A rational local energy for a quadratic-plus-sextic potential in three dimensions

(a) A particle in three dimensions has H = −∇² + V with V = r⁶/2 + 4r² (ħ²/2m = 1). E₀ is its lowest energy. Bound E₀ by Barta's inequality, with a polynomial factor in the positive function, and by a trial state.
(b) As in (a), with V = r⁶ + 4r².

Bounds are rounded outwards (lower ones down, upper ones up). Gaps and percentages come from the rounded numbers as printed.

(a) The ground state has no node, so work among radial states. Here ∇²ψ = ψ″ + 2ψ′/r, with weight r².

If ψ > 0 and U = Hψ/ψ, the energy of any gψ is ∫ψ²(g′² + Ug²) with the same weight, so E₀ ≥ inf U.

Take ψ = φ = e^(−9r²/8). Then
  ψ′/φ = −9r/4
  ∇²ψ/φ = 81r²/16 − 27/4
  U = r⁶/2 − 17r²/16 + 27/4
  U − 49/8 = r⁶/2 − 17r²/16 + 5/8 = (1/2)r²(r² − 1)² + (r² − 25/32)² + 15/1024 ≥ 0
so E₀ ≥ 49/8 = 6.125.

Take ψ = (1 + 5r²/16)φ with φ = e^(−11r²/8). Then
  ψ′/φ = −55r³/64 − 17r/8
  ∇²ψ/φ = 605r⁴/256 + 99r²/64 − 51/8
  U = (5r⁸/32 + r⁶/2 − 285r⁴/256 + 157r²/64 + 51/8)/(1 + 5r²/16)
  (5r² + 16)(U − 19/3) = 5r⁸/2 + 8r⁶ − 285r⁴/16 + 91r²/12 + 2/3 = (r² − 5/6)²(5r⁴/2 + 73r²/6 + 35/48) + 151r²/432 + 277/1728 ≥ 0
so E₀ ≥ 19/3 > 6.3333.

Take ψ = (1 + 7r²/10 + r⁴/4)φ with φ = e^(−9r²/5). Then
  ψ′/φ = −9r⁵/10 − 38r³/25 − 11r/5
  ∇²ψ/φ = 81r⁶/25 − 207r⁴/250 + 8r²/25 − 33/5
  U = (r¹⁰/8 + 7r⁸/20 − 87r⁶/50 + 907r⁴/250 + 92r²/25 + 33/5)/(1 + 7r²/10 + r⁴/4)
  (5r⁴ + 14r² + 20)(U − 647/100) = 5r¹⁰/2 + 7r⁸ − 174r⁶/5 + 4021r⁴/100 − 849r²/50 + 13/5 = (r² − 11/10)²[(r² − 2/5)²(5r²/2 + 25/2) + 2(r² − 29/160)² + 139/2560] + r⁴/4 + 709r²/4000 + 87/2500 ≥ 0
so E₀ ≥ 647/100 = 6.47.

Upper bound. The mean energy of any trial state is at least E₀. The state ψ = e^(−ar²/2) has ⟨rⁿ⁺²⟩/⟨rⁿ⟩ = (n + 3)/(2a), and kinetic energy 3a/2. So ⟨H⟩ = 3a/2 + 105/(16a³) + 6/a, which has a minimum near a = 2.48, and a = 5/2 gives E₀ ≤ 15/4 + 21/50 + 12/5 = 657/100 = 6.57.

A more flexible state does better. Take ψ = (1 + 13r²/20)φ with φ = e^(−13r²/8), so that ψ′/φ = −169r³/80 − 39r/20. Averaging over the normalized φ², ⟨rⁿ⁺²⟩/⟨rⁿ⟩ = 2(n + 3)/13, so ⟨r²⟩ = 6/13, ⟨r⁴⟩ = 60/169, ⟨r⁶⟩ = 840/2197, ⟨r⁸⟩ = 15120/28561 and ⟨r¹⁰⟩ = 332640/371293. Then
  norm = ⟨169r⁴/400 + 13r²/10 + 1⟩ = 3/20 + 3/5 + 1 = 7/4
  kinetic = ⟨28561r⁶/6400 + 6591r⁴/800 + 1521r²/400⟩ = 273/160 + 117/40 + 351/200 = 5109/800
  potential = ⟨169r¹⁰/800 + 13r⁸/20 + 219r⁶/100 + 26r⁴/5 + 4r²⟩ = 2079/10985 + 756/2197 + 9198/10985 + 24/13 + 24/13 = 55617/10985
and E₀ ≤ (5109/800 + 55617/10985)/(7/4) < 6.5425.

So 6.4700 ≤ E₀ ≤ 6.5425, a gap of 1.1% of the zero-point energy. Numerically (uncertified) E₀ ≈ 6.53747. On the same scale the lower bounds 6.1250, 6.3333 and 6.4700 miss it by 6.3%, 3.1% and 1.0%, and the upper bounds 6.5700 and 6.5425 by 0.50% and 0.077%.

(b) Take ψ = φ = e^(−7r²/6). Then
  ψ′/φ = −7r/3
  ∇²ψ/φ = 49r²/9 − 7
  U = r⁶ − 13r²/9 + 7
  U − 101/16 = r⁶ − 13r²/9 + 11/16 = r²(r² − 2/3)² + (4/3)(r² − 17/24)² + 1/54 ≥ 0
so E₀ ≥ 101/16 > 6.312.

Take ψ = (1 + 2r²/5)φ with φ = e^(−3r²/2). Then
  ψ′/φ = −6r³/5 − 11r/5
  ∇²ψ/φ = 18r⁴/5 + 3r²/5 − 33/5
  U = (2r⁸/5 + r⁶ − 2r⁴ + 17r²/5 + 33/5)/(1 + 2r²/5)
  (2r² + 5)(U − 263/40) = 2r⁸ + 5r⁶ − 10r⁴ + 77r²/20 + 1/8 = r²(r² − 3/4)²(2r² + 8) + (7/8)(r² − 13/35)² + 3/700 ≥ 0
so E₀ ≥ 263/40 = 6.575.

Take ψ = (1 + 9r²/10 + 2r⁴/5)φ with φ = e^(−41r²/20). Then
  ψ′/φ = −41r⁵/25 − 209r³/100 − 23r/10
  ∇²ψ/φ = 1681r⁶/250 − 2911r⁴/1000 − 51r²/50 − 69/10
  U = (2r¹⁰/5 + 9r⁸/10 − 1031r⁶/250 + 6511r⁴/1000 + 251r²/50 + 69/10)/(1 + 9r²/10 + 2r⁴/5)
  (4r⁴ + 9r² + 10)(U − 677/100) = 4r¹⁰ + 9r⁸ − 1031r⁶/25 + 3803r⁴/100 − 1073r²/100 + 13/10 = (r² − 11/10)²[(r² − 1/4)²(4r² + 79/5) + 4r⁴ + 73r²/100 + 841/9680] + 5857r⁴/30250 + 47r²/6875 ≥ 0
so E₀ ≥ 677/100 = 6.77.

Upper bound. The state ψ = e^(−ar²/2) has ⟨rⁿ⁺²⟩/⟨rⁿ⟩ = (n + 3)/(2a), and kinetic energy 3a/2. So ⟨H⟩ = 3a/2 + 105/(8a³) + 6/a, which has a minimum near a = 2.74, and a = 8/3 gives E₀ ≤ 4 + 2835/4096 + 9/4 = 28435/4096 < 6.943.

A more flexible state does better. Take ψ = (1 + 5r²/6)φ with φ = e^(−15r²/8), so that ψ′/φ = −25r³/8 − 25r/12. Averaging over the normalized φ², ⟨rⁿ⁺²⟩/⟨rⁿ⟩ = 2(n + 3)/15, so ⟨r²⟩ = 2/5, ⟨r⁴⟩ = 4/15, ⟨r⁶⟩ = 56/225, ⟨r⁸⟩ = 112/375 and ⟨r¹⁰⟩ = 2464/5625. Then
  norm = ⟨25r⁴/36 + 5r²/3 + 1⟩ = 5/27 + 2/3 + 1 = 50/27
  kinetic = ⟨625r⁶/64 + 625r⁴/48 + 625r²/144⟩ = 175/72 + 125/36 + 125/72 = 275/36
  potential = ⟨25r¹⁰/36 + 5r⁸/3 + 34r⁶/9 + 20r⁴/3 + 4r²⟩ = 616/2025 + 112/225 + 1904/2025 + 16/9 + 8/5 = 128/25
and E₀ ≤ (275/36 + 128/25)/(50/27) = 34449/5000 < 6.890.

So 6.770 ≤ E₀ ≤ 6.890, a gap of 1.7% of the zero-point energy. Numerically (uncertified) E₀ ≈ 6.8782. On the same scale the lower bounds 6.312, 6.575 and 6.770 miss it by 8.2%, 4.4% and 1.6%, and the upper bounds 6.943 and 6.890 by 0.94% and 0.17%.